A Delsarte–Yudin test of the axes through the vectors with 3 nonzero entries ±1 in 6 dimensions as a ground state of exp(−4r²) on ℝP⁵

N = 80 undirected axes in ℝ⁶ act as classical particles. Two at an angle θ have the distance r = sin θ. The energy E sums exp(−4r²) over all 3160 pairs, and E₀ is its minimum. The candidate is the axes through the vectors in ℝ⁶ with 3 entries ±1 and any others 0, normalized.

Bounds are rounded outwards (lower ones down, upper ones up). Unlike other decimals, differences from a bound (also as percentages) use its printed value.

A vector that shares j nonzero positions with a given one, i of them with the opposite sign, can be chosen in C(3, j) C(j, i) C(3, 3 − j) 2^(3 − j) ways, and the inner product is (j − 2i)/3. Opposite points share an axis, so the counts at ± each inner product are added and halved.

With t = cos²θ, a pair has f(t) = exp(4t − 4). The zonal polynomials of ℝP⁵ are P₁ = (6t − 1)/5, P₂ = (80t² − 48t + 3)/35, P₃ = (112t³ − 120t² + 30t − 1)/21, P₄ = (2304t⁴ − 3584t³ + 1680t² − 240t + 5)/165, … Decimals are calculated from unrounded values, and then rounded.
t | partners n | f | P₁ | P₂ | P₃ | P₄
0 | 22 | 0.0183156 | −1/5 | 3/35 | −1/21 | 1/33
1/9 | 39 | 0.0285655 | −1/15 | −109/2835 | 733/15309 | −4003/120285
4/9 | 18 | 0.108368 | 1/3 | −41/567 | −1121/15309 | 793/24057
So E/N = ½ Σ n f = 1.73381. The candidate's structure factors S_k = 1 + Σ n P_k are S₁ = 0, S₂ = 16/189, S₃ = 2560/5103, S₄ = 38576/40095, so it's a 1-design. Any configuration's S_k are sums of squares, and for h = Σ c_k P_k,
2E/N = 80c₀ − h(1) + Σ n (f − h) + Σ_(k≥1) c_k S_k.
A bound needs h ≤ f and c₁, c₂, … ≥ 0.

Interpolating f at its own 0, 1/9, 1/9, 4/9, 4/9 gives Newton coefficients 0.0183156, 0.0922488, 0.198119, 0.398964, 0.497939, and h = 0.0518572 + 0.267427 P₁ + 0.307736 P₂ + 0.157796 P₃ + 0.0356597 P₄. It proves E₀/N ≥ 1.6640, and misses the candidate by (c₂S₂ + c₃S₃ + c₄S₄)/2 ≈ 0.0698.

In an ideal 3-design, the 79 partners would have Σt = 37/3, Σt² = 4, Σt³ = 3/2. Gauss quadrature puts them at the roots of 590t² − 249t + 9, that is at 0.0399, 0.3821, with weights 52.17, 26.83. Let h touch f nearby. The divided differences of f at 1/15, 1/15, 5/13, 5/13 are
order 0: 0.023913, 0.023913, 0.0853036, 0.0853036
order 1: 0.095652, 0.193083, 0.341214
order 2: 0.306438, 0.465896
order 3: 0.501523
Newton's products expand as
t − 1/15 = 1/10 + (5/6) P₁
(t − 1/15)² = 161/3600 + (7/18) P₁ + (7/16) P₂
(t − 1/15)²(t − 5/13) = 1813/280800 + (2807/28080) P₁ + (1511/6240) P₂ + (3/16) P₃
So h = 0.0504209 + 0.249015 P₁ + 0.255509 P₂ + 0.0940355 P₃. The slack f − h = (t − 1/15)²(t − 5/13)² f⁽⁴⁾(ξ)/24 is nonnegative, like every derivative of f. Hence E₀/N ≥ (80c₀ − h(1))/2 ≈ (80 × 0.0504209 − 0.64898)/2, and
1.6923 ≤ E₀/N ≤ 1.7339.

These bounds differ by 0.0416, which is 12% of the 0.342 saved over random positions. Of the slack, 7.3% comes from t = 0, 3.1% from t = 1/9, 6.6% from t = 4/9, 26.1% from S₂ and 56.9% from S₃. The candidate is not a ground state: numerical descent reaches a verified E/N ≤ 1.6994, which is below the candidate's E/N by 0.0344, or 83% of the gap. So 1.6923 ≤ E₀/N ≤ 1.6994.

Lower degrees give 1.35 (degree 1, contacts at 0.156) and 1.649 (degree 2, contacts at 0, 0.324).